Concavity in a coupling for the quantum dimer model on a graph of ten sites and twelve bonds

The bonds ⟨ij⟩ are 1–2, 1–3, 2–4, 3–4, 3–5, 4–6, 5–6, 5–7, 6–8, 7–8, 8–9, 9–10. The states are the coverings of all sites by disjoint bonds. Each way of re-pairing two dimers has amplitude −t, and adds v to the energy of the covering that allows it. Bound the lowest eigenvalue E(v) over the whole range given, and at its midpoint the ground-state mean O of dH/dv, which is the number of possible re-pairings.
  (a) t = 3; 4 ≤ v ≤ 6
  (b) t = 1; 0 ≤ v ≤ 4
  (c) t = 1; −5 ≤ v ≤ −3
  (d) t = 2; −1 ≤ v ≤ 3

Bounds are rounded outwards (lower ones down, upper ones up). Percentages come from the rounded numbers as printed.

(a) No off-diagonal element is positive, so by Perron–Frobenius some ground state is nonnegative and has every symmetry. The amplitudes are ψ₁ on [1–2 3–4 5–6 7–8 9–10], ψ₂ on [1–2 3–4 5–7 6–8 9–10], ψ₃ on [1–2 3–5 4–6 7–8 9–10], ψ₄ on [1–3 2–4 5–6 7–8 9–10], ψ₅ on [1–3 2–4 5–7 6–8 9–10]. On the amplitudes, H acts as
  (Hψ)₁ = 3vψ₁ − 3ψ₂ − 3ψ₃ − 3ψ₄
  (Hψ)₂ = −3ψ₁ + 2vψ₂ − 3ψ₅
  (Hψ)₃ = −3ψ₁ + vψ₃
  (Hψ)₄ = −3ψ₁ + 2vψ₄ − 3ψ₅
  (Hψ)₅ = −3ψ₂ − 3ψ₄ + 2vψ₅

For any positive ψ, the lowest level is a weighted average of the entry-by-entry ratios Hψ/ψ, as the overlap of ψ with that nonnegative ground state shows. So the least ratio is a lower bound (Barta). Barta's bound at the two ends:
  at v = 4, ψ = (30, 29, 43, 29, 29) gives Hψ = (57, 55, 82, 55, 58) and E ≥ 55/29 ≥ 1.89
  at v = 6, ψ = (13, 9, 38, 9, 8) gives Hψ = (66, 45, 189, 45, 42) and E ≥ 189/38 ≥ 4.97
A minimum of linear functions is concave, so in between E lies above the chord through these bounds: E ≥ −4.27 + 1.54v.

The trial state (6, 5, 13, 5, 5) gives
  E ≤ [−414 − 165 − 234 − 165 − 150 + (108 + 50 + 169 + 50 + 50)v]/(36 + 25 + 169 + 25 + 25) = (−1128 + 427v)/280,
so 3.430 ≤ E(5) ≤ 3.6. The midpoint's ground state is a trial state at both ends, so E(midpoint ± s) ≤ E(midpoint) ± sO. Thus (4.97 − 3.6) ≤ O ≤ (3.6 − 1.89), or 1.370 ≤ O ≤ 1.710. Numerically (uncertified) E(5) ≈ 3.594 and O ≈ 1.530, so the range is 22% of |O|.

(b) Now
  (Hψ)₁ = 3vψ₁ − ψ₂ − ψ₃ − ψ₄
  (Hψ)₂ = −ψ₁ + 2vψ₂ − ψ₅
  (Hψ)₃ = −ψ₁ + vψ₃
  (Hψ)₄ = −ψ₁ + 2vψ₄ − ψ₅
  (Hψ)₅ = −ψ₂ − ψ₄ + 2vψ₅

Barta's bound at the two ends:
  at v = 0, ψ = (36, 30, 17, 30, 28) gives Hψ = (−77, −64, −36, −64, −60) and E ≥ −15/7 ≥ −2.15
  at v = 4, ψ = (7, 2, 52, 2, 1) gives Hψ = (28, 8, 201, 8, 4) and E ≥ 201/52 ≥ 3.86
The chord gives E ≥ −2.15 + 1.5025v.

The trial state (3, 2, 9, 2, 2) gives
  E ≤ [−39 − 10 − 27 − 10 − 8 + (27 + 8 + 81 + 8 + 8)v]/(9 + 4 + 81 + 4 + 4) = (−94 + 132v)/102,
so 0.855 ≤ E(2) ≤ 1.67. The ends then give (3.86 − 1.67)/2 ≤ O ≤ (1.67 + 2.15)/2, or 1.095 ≤ O ≤ 1.910. Numerically E(2) ≈ 1.665 and O ≈ 1.292, so the range is 63% of |O|.

(c) Now
  (Hψ)₁ = 3vψ₁ − ψ₂ − ψ₃ − ψ₄
  (Hψ)₂ = −ψ₁ + 2vψ₂ − ψ₅
  (Hψ)₃ = −ψ₁ + vψ₃
  (Hψ)₄ = −ψ₁ + 2vψ₄ − ψ₅
  (Hψ)₅ = −ψ₂ − ψ₄ + 2vψ₅

Barta's bound at the two ends:
  at v = −5, ψ = (10, 2, 1, 2, 1) gives Hψ = (−155, −31, −15, −31, −14) and E ≥ −31/2 = −15.5
  at v = −3, ψ = (54, 17, 8, 17, 9) gives Hψ = (−528, −165, −78, −165, −88) and E ≥ −88/9 ≥ −9.78
The chord gives E ≥ −1.2 + 2.86v.

The trial state (8, 2, 1, 2, 1) gives
  E ≤ [−40 − 18 − 8 − 18 − 4 + (192 + 8 + 1 + 8 + 2)v]/(64 + 4 + 1 + 4 + 1) = (−88 + 211v)/74,
so −12.640 ≤ E(−4) ≤ −12.59. The ends then give (−9.78 + 12.59) ≤ O ≤ (−12.59 + 15.5), or 2.810 ≤ O ≤ 2.910. Numerically E(−4) ≈ −12.597 and O ≈ 2.865, so the range is 3.5% of |O|.

(d) Now
  (Hψ)₁ = 3vψ₁ − 2ψ₂ − 2ψ₃ − 2ψ₄
  (Hψ)₂ = −2ψ₁ + 2vψ₂ − 2ψ₅
  (Hψ)₃ = −2ψ₁ + vψ₃
  (Hψ)₄ = −2ψ₁ + 2vψ₄ − 2ψ₅
  (Hψ)₅ = −2ψ₂ − 2ψ₄ + 2vψ₅

Barta's bound at the two ends:
  at v = −1, ψ = (53, 38, 19, 38, 34) gives Hψ = (−349, −250, −125, −250, −220) and E ≥ −349/53 ≥ −6.59
  at v = 3, ψ = (32, 29, 56, 29, 28) gives Hψ = (60, 54, 104, 54, 52) and E ≥ 13/7 ≥ 1.85
The chord gives E ≥ −4.48 + 2.11v.

The trial state (14, 13, 9, 13, 13) gives
  E ≤ [−980 − 702 − 252 − 702 − 676 + (588 + 338 + 81 + 338 + 338)v]/(196 + 169 + 81 + 169 + 169) = (−3312 + 1683v)/784,
so −2.370 ≤ E(1) ≤ −2.07. The ends then give (1.85 + 2.07)/2 ≤ O ≤ (−2.07 + 6.59)/2, or 1.960 ≤ O ≤ 2.260. Numerically E(1) ≈ −2.078 and O ≈ 2.142, so the range is 14% of |O|.